The one-dimensional soft-Coulomb model of [H–H–He–H–H]³⁺

Three electrons on a continuous line repel by w(r) = 1/√(r² + 1), in atomic units. Fixed nuclei of charges 1, 1, 2, 1 and 1 at x = −3, −1.5, 0, 1.5 and 3 attract each with v(x) = −1/√((x + 3)² + 1) − 1/√((x + 1.5)² + 1) − 2/√(x² + 1) − 1/√((x − 1.5)² + 1) − 1/√((x − 3)² + 1). E is the lowest doublet. Nuclear repulsion is not included.

Bounds, including those on v, orbital energies and Onsager's cost, are rounded outwards (lower ones down, upper ones up). Gaps and the percentage recovered come from the printed numbers.

Cutting the line at ±8 with Neumann conditions can only lower E, and v ≥ −0.792 outside. With one, two or three electrons out there, their repulsion dropped and the rest bounded as below, the energy is at least −5.997 − 0.792 = −6.789, −3.343 − 2 × 0.792 = −4.927 or −3 × 0.792 = −2.376. So a lower bound for |x| < 8 holds on the whole line, up to −6.789.

At the nuclei, v(0) = −1/√10 − 1/√3.25 − 2 − 1/√3.25 − 1/√10 = −3.742, v(1.5) = −1/√21.25 − 1/√10 − 2/√3.25 − 1 − 1/√3.25 = −3.197 and v(3) = −1/√37 − 1/√21.25 − 2/√10 − 1/√3.25 − 1 = −2.568. Inside the cuts, orbitals 1 to 5 have energies of at least −3.343, −2.766, −2.345, −1.917, −1.519. Dropping w gives E ≥ −2 × 3.343 − 2.766 = −9.452.

Onsager: w is positive definite, so the three electrons with countercharges 0.3, 0.7, 1, 0.7 and 0.3 at −3, −1.5, 0, 1.5 and 3 have energy ≥ 0, self-terms included. In place of their repulsion, v becomes −0.7/√((x + 3)² + 1) − 0.3/√((x + 1.5)² + 1) − 1/√(x² + 1) − 0.3/√((x − 1.5)² + 1) − 0.7/√((x − 3)² + 1), at a cost of ½(3 + 0.3² + 0.7² + 1² + 0.7² + 0.3²)w(0) + 1.82w(1.5) + 1.09w(3) + 0.42w(4.5) + 0.09w(6) ≤ 4.041. The new levels inside the cuts give E ≥ −2 × 1.522 − 1.211 − 4.041 = −8.296, recovering 71% of w's effect (about 1.63).

A preliminary trial state gives E ≤ −7.81. Bazley's inequality w ≥ P[P(w + c)⁻¹P]⁻¹P − c holds for any projection P and shift c > 0. If P keeps the orbital products with energy under the cutoff −7.81 + 3c, all others stay at or above −7.81, and a finite matrix gives the bound. Projected singly, the pairs in the orbitals (1,1,2), even or odd under exchange, would trade means for harmonic means:
pair | number | ⟨w⟩ | 1/⟨1/(w + 0.05)⟩ − 0.05
(1,1) even | 1 | 0.728 | 0.658
(1,2) odd | 1.5 | 0.570 − 0.111 ≈ 0.459 | 0.412
(1,2) even | 0.5 | 0.570 + 0.111 ≈ 0.681 | 0.601
First order is about −9.452 + 0.728 + 1.5 × 0.459 + 0.5 × 0.681 ≈ −7.695. The cutoff −7.66 keeps twelve doublets and gives −7.849. The best trial state's main configurations in the first eight orbitals have these uncertified weights.
orbitals | energy | in that matrix's lowest state | in the best trial state
(1,1,2) | −2 × 3.343 − 2.766 = −9.452 | 0.8746 | 0.8587
(1,2,3) | −3.343 − 2.766 − 2.345 = −8.454 | 0.0682 | 0.0772
(1,1,4) | −2 × 3.343 − 1.917 = −8.603 | 0.0571 | 0.0605
(2,2,4) | −2 × 2.766 − 1.917 = −7.449 | left out | 0.0009
(1,3,4) | −3.343 − 2.345 − 1.917 = −7.605 | left out | 0.0008
(2,3,3) | −2.766 − 2 × 2.345 = −7.456 | left out | 0.0007
(2,3,5) | −2.766 − 2.345 − 1.519 = −6.630 | left out | 0.0002
all others | – | 0.0001 | 0.0010

Rayleigh–Ritz with walls at ±8 gives upper bounds, and gaps are relative to w's effect, 1.63.
c | cutoff | Neumann states | lower | upper | gap | time
0.05 | −7.66 | 12 | −7.849 | −7.814 | 2.1% | 50 ms
0.3 | −6.91 | 32 | −7.8277 | −7.8180 | 0.60% | 80 ms
0.7 | −5.71 | 97 | −7.8223 | −7.8201 | 0.13% | 0.096 s
1.5 | −3.31 | 398 | −7.82101 | −7.82066 | 0.021% | 0.22 s
3 | 1.19 | 1455 | −7.820788 | −7.820754 | 0.0021% | 1.9 s
At the fixed cutoff −3.31, c = 0.075 gives −7.82180, c = 0.75 gives −7.82119, c = 1.5 gives −7.82101 and c = 1.65 gives only the omitted states' −3.31 − 3 × 1.65 = −8.26. Altogether −7.820788 ≤ E ≤ −7.820754.

Moving the five nuclei gives:
spacings | nuclear repulsion | that plus E
0.5, 0.5, 0.5, 0.5 | 6w(0.5) + 5w(1) + 2w(1.5) + w(2) = 10.4587 | [0.05516, 0.05562]
1, 1, 1, 1 | 6w(1) + 5w(2) + 2w(3) + w(4) = 7.3537 | [−1.65114, −1.65089]
1.5, 1.5, 1.5, 1.5 | 6w(1.5) + 5w(3) + 2w(4.5) + w(6) = 5.5075999 | [−2.313189, −2.313154]
2, 2, 2, 2 | 6w(2) + 5w(4) + 2w(6) + w(8) = 4.3488 | [−2.56910, −2.56839]
3, 3, 3, 3 | 6w(3) + 5w(6) + 2w(9) + w(12) = 3.0233 | [−2.6872, −2.6861]
The total falls at each step outwards.